Staging in an intercalation compound, with V₂, V₃, V₄, V₅, V₆, W and μ

Each gallery of an infinite layered host is empty or full, n = 0 or 1, and full galleries must be at least 2 apart. The energy is the sum over i of w = V₂nᵢ₋₂nᵢ + V₃nᵢ₋₃nᵢ + V₄nᵢ₋₄nᵢ + V₅nᵢ₋₅nᵢ + V₆nᵢ₋₆nᵢ + Wnᵢ₋₄nᵢ₋₂nᵢ − μnᵢ. Bound the least energy per gallery, E₀, over all sequences, for (V₂, V₃, V₄, V₅, V₆, W, μ) = (3, 9, 6, 2, −4, 5, 11), (9, −9, 6, −2, 6, 1, 3) and (8, 6, 7, 2, 3, 6, 7).

A sequence is a walk v → v′ on 21 states, the last six symbols, and w(x) is the cost of appending x, with × if that is forbidden. For any function u, u(v′) − u(v) telescopes, so E₀ ≥ min [w + u(v′) − u(v)] over all steps. Any cycle's mean cost is an upper bound, and the best u reaches the minimum mean cycle.

For (3, 9, 6, 2, −4, 5, 11), no step is cheaper than appending 1 to 100000, so E₀ ≥ −4 − 11 = −15. Howard's policy iteration chooses one step p from each state, at first the cheapest. It keeps the best cycle, reroutes the states that miss it, and solves u(v) = w − (cycle mean) + u(v′) along p. The next round takes the steps of least w + u(v′). The table gives each round's p, after rerouting, and its u.

v | w(0) | w(1) | p₁ | u₁ | p₂ | u₂
000000 | 0 | −11 | 1 | −17/2 | 1 | −17/2
000001 | 0 | × | 0 | −1 | 0 | −1
000010 | 0 | −8 | 1 | −9/2 | 1 | −9/2
000100 | 0 | −2 | 1 | 5/2 | 0 | −3
000101 | 0 | × | 0 | 0 | 0 | 0
001000 | 0 | −5 | 1 | −13/2 | 1 | −13/2
001001 | 0 | × | 0 | 1 | 0 | 1
001010 | 0 | 3 | 0 | −7/2 | 0 | −7/2
010000 | 0 | −9 | 1 | −13/2 | 0 | −9
010001 | 0 | × | 0 | −5 | 0 | −5
010010 | 0 | −6 | 1 | −5/2 | 1 | −5/2
010100 | 0 | 0 | 0 | −7 | 0 | −7
010101 | 0 | × | 0 | 0 | 0 | 0
100000 | 0 | −15 | 1 | −25/2 | 1 | −25/2
100001 | 0 | × | 0 | −1 | 0 | −1
100010 | 0 | −12 | 1 | −17/2 | 1 | −17/2
100100 | 0 | −6 | 1 | −3/2 | 0 | −3
100101 | 0 | × | 0 | 0 | 0 | 0
101000 | 0 | −9 | 1 | −21/2 | 1 | −21/2
101001 | 0 | × | 0 | 1 | 0 | 1
101010 | 0 | −1 | 0 | −7/2 | 0 | −7/2

Gaps are relative to the full range of the energy per gallery, from the minimum to the maximum mean cycle, 7/2.
Round 1: repeating (000101) gives E₀ ≤ −7/2. The worst step, 000100 → 001000, gives E₀ ≥ −13/2 − 5/2 = −9, a gap of 157%.
Round 2: repeating (000101) gives E₀ ≤ −7/2. Take u = u₂. Then no excess Δ = w + u(v′) − u(v) + 7/2 is negative:

v | u | Δ(0) | Δ(1)
000000 | −17/2 | 7/2 | 0
000001 | −1 | 0 | ×
000010 | −9/2 | 5 | 0
000100 | −3 | 0 | 11/2
000101 | 0 | 0 | ×
001000 | −13/2 | 1 | 0
001001 | 1 | 0 | ×
001010 | −7/2 | 0 | 10
010000 | −9 | 0 | 5/2
010001 | −5 | 0 | ×
010010 | −5/2 | 3 | 0
010100 | −7 | 0 | 23/2
010101 | 0 | 0 | ×
100000 | −25/2 | 15/2 | 0
100001 | −1 | 0 | ×
100010 | −17/2 | 9 | 0
100100 | −3 | 0 | 3/2
100101 | 0 | 0 | ×
101000 | −21/2 | 5 | 0
101001 | 1 | 0 | ×
101010 | −7/2 | 0 | 6

Δ vanishes along 000101 → 001010 → 010100 → 101000 → 010001 → 100010 → 000101, which repeats (000101), with spacings 4 and 2, so E₀ = (V₂ + V₄ + 2V₆ − 2μ)/6 = −7/2. No other cycle ties. A cheapest fault, …(000101) 00000101 (000101)…, pays 5 on 101000 → 010000. Now vary μ alone. As E₀ is concave, certificates at the crossings and limits (not shown) prove the whole table.

a ground state | E₀ | range
(0) | 0 | μ ≤ −4
(000001) | (−4 − μ)/6 | −4 ≤ μ ≤ 5
(000101) | (1 − 2μ)/6 | 5 ≤ μ ≤ 29
(01) | (10 − μ)/2 | μ ≥ 29

For (9, −9, 6, −2, 6, 1, 3), no step is cheaper than appending 1 to 010100, so E₀ ≥ −9 − 2 − 3 = −14.

v | w(0) | w(1) | p₁ | u₁ | p₂ | u₂
000000 | 0 | −3 | 1 | −7 | 1 | 5/4
000001 | 0 | × | 0 | −6 | 0 | 17/8
000010 | 0 | 6 | 0 | −8 | 0 | 0
000100 | 0 | −12 | 1 | −10 | 1 | −17/8
000101 | 0 | × | 0 | −8 | 0 | 1/8
001000 | 0 | 3 | 0 | −7 | 0 | 11/8
001001 | 0 | × | 0 | 0 | 0 | 31/4
001010 | 0 | 13 | 0 | −10 | 0 | −2
010000 | 0 | −5 | 1 | −9 | 1 | −3/4
010001 | 0 | × | 0 | −6 | 0 | 17/8
010010 | 0 | 4 | 0 | −2 | 0 | 45/8
010100 | 0 | −14 | 1 | −12 | 1 | −33/8
010101 | 0 | × | 0 | −8 | 0 | 1/8
100000 | 0 | 3 | 0 | −5 | 0 | 27/8
100001 | 0 | × | 0 | −6 | 0 | 17/8
100010 | 0 | 12 | 0 | −8 | 0 | 0
100100 | 0 | −6 | 1 | −4 | 0 | 7/2
100101 | 0 | × | 0 | −8 | 0 | 1/8
101000 | 0 | 9 | 0 | −7 | 0 | 11/8
101001 | 0 | × | 0 | 0 | 0 | 31/4
101010 | 0 | 19 | 0 | −10 | 0 | −2

Gaps are relative to the full range, 93/8.
Round 1: repeating (001) gives E₀ ≤ −2. The worst step, 100100 → 001000, gives E₀ ≥ −7 + 4 = −3, a gap of 8.6%.
Round 2: repeating (01000010) gives E₀ ≤ −17/8. Take u = u₂. Then no excess Δ = w + u(v′) − u(v) + 17/8 is negative:

v | u | Δ(0) | Δ(1)
000000 | 5/4 | 17/8 | 0
000001 | 17/8 | 0 | ×
000010 | 0 | 0 | 33/4
000100 | −17/8 | 45/8 | 0
000101 | 1/8 | 0 | ×
001000 | 11/8 | 0 | 47/8
001001 | 31/4 | 0 | ×
001010 | −2 | 0 | 69/4
010000 | −3/4 | 25/4 | 0
010001 | 17/8 | 0 | ×
010010 | 45/8 | 0 | 5/8
010100 | −33/8 | 61/8 | 0
010101 | 1/8 | 0 | ×
100000 | 27/8 | 0 | 31/8
100001 | 17/8 | 0 | ×
100010 | 0 | 0 | 57/4
100100 | 7/2 | 0 | 3/8
100101 | 1/8 | 0 | ×
101000 | 11/8 | 0 | 95/8
101001 | 31/4 | 0 | ×
101010 | −2 | 0 | 93/4

Δ vanishes along 001001 → 010010 → 100100 → 001000 → 010000 → 100001 → 000010 → 000100 → 001001, which repeats (00001001), with spacings 5 and 3, so E₀ = (V₃ + V₅ − 2μ)/8 = −17/8. No other cycle ties. A cheapest fault, …(00001001) 001 (00001001)…, pays 3/8 on 100100 → 001001. Now vary μ alone.

a ground state | E₀ | range
(0) | 0 | μ ≤ −11/2
(00001001) | (−11 − 2μ)/8 | −11/2 ≤ μ ≤ 23/6
(00101) | (−4 − 2μ)/5 | 23/6 ≤ μ ≤ 88
(0010101) | (12 − 3μ)/7 | 88 ≤ μ ≤ 130
(01) | (22 − μ)/2 | μ ≥ 130

For (8, 6, 7, 2, 3, 6, 7), no step is cheaper than appending 1 to 000000, so E₀ ≥ −7.

v | w(0) | w(1) | p₁ | u₁ | p₂ | u₂
000000 | 0 | −7 | 1 | −11/2 | 1 | −5
000001 | 0 | × | 0 | 3/4 | 0 | 1
000010 | 0 | 1 | 0 | 0 | 0 | 0
000100 | 0 | −1 | 1 | −3/4 | 0 | −1
000101 | 0 | × | 0 | −1/2 | 0 | 1
001000 | 0 | 0 | 0 | −11/4 | 0 | −2
001001 | 0 | × | 0 | −1/2 | 0 | 1
001010 | 0 | 14 | 0 | −5/4 | 0 | 0
010000 | 0 | −5 | 1 | −7/2 | 1 | −3
010001 | 0 | × | 0 | 3/4 | 0 | 1
010010 | 0 | 3 | 0 | −5/4 | 0 | 0
010100 | 0 | 1 | 0 | −2 | 0 | −1
010101 | 0 | × | 0 | −1/2 | 0 | 1
100000 | 0 | −4 | 1 | −5/2 | 0 | −4
100001 | 0 | × | 0 | 3/4 | 0 | 1
100010 | 0 | 4 | 0 | 0 | 0 | 0
100100 | 0 | 2 | 0 | −2 | 0 | −1
100101 | 0 | × | 0 | −1/2 | 0 | 1
101000 | 0 | 3 | 0 | −11/4 | 0 | −2
101001 | 0 | × | 0 | −1/2 | 0 | 1
101010 | 0 | 17 | 0 | −5/4 | 0 | 0

Gaps are relative to the full range, 19/2.
Round 1: repeating (01000010) gives E₀ ≤ −3/4. The worst step, 100000 → 000000, gives E₀ ≥ −11/2 + 5/2 = −3, a gap of 24%.
Round 2: repeating (00010) gives E₀ ≤ −1. Take u = u₂. Then no excess Δ = w + u(v′) − u(v) + 1 is negative:

v | u | Δ(0) | Δ(1)
000000 | −5 | 1 | 0
000001 | 1 | 0 | ×
000010 | 0 | 0 | 3
000100 | −1 | 0 | 2
000101 | 1 | 0 | ×
001000 | −2 | 0 | 4
001001 | 1 | 0 | ×
001010 | 0 | 0 | 16
010000 | −3 | 0 | 0
010001 | 1 | 0 | ×
010010 | 0 | 0 | 5
010100 | −1 | 0 | 4
010101 | 1 | 0 | ×
100000 | −4 | 0 | 2
100001 | 1 | 0 | ×
100010 | 0 | 0 | 6
100100 | −1 | 0 | 5
100101 | 1 | 0 | ×
101000 | −2 | 0 | 7
101001 | 1 | 0 | ×
101010 | 0 | 0 | 19

Δ vanishes along 100001 → 000010 → 000100 → 001000 → 010000 → 100001, which repeats (00001), which is stage 5, so E₀ = (V₅ − μ)/5 = −1. Other cycles, such as (0000001), have no excess either. In all, 9 steps on 8 states lie on such cycles. The largest eigenvalue of their adjacency matrix is the root 1.1237 of x⁵ + x⁴ − x² − x − 1, whose logarithm, 0.117, is the residual entropy per gallery. Now vary μ alone.

a ground state | E₀ | range
(0) | 0 | μ ≤ 0
(0000001) | −μ/7 | 0 ≤ μ ≤ 7
(00001) | (2 − μ)/5 | 7 ≤ μ ≤ 12
(0000101) | (10 − 2μ)/7 | 12 ≤ μ ≤ 19
(00101) | (18 − 2μ)/5 | 19 ≤ μ ≤ 69
(0010101) | (39 − 3μ)/7 | 69 ≤ μ ≤ 90
(01) | (24 − μ)/2 | μ ≥ 90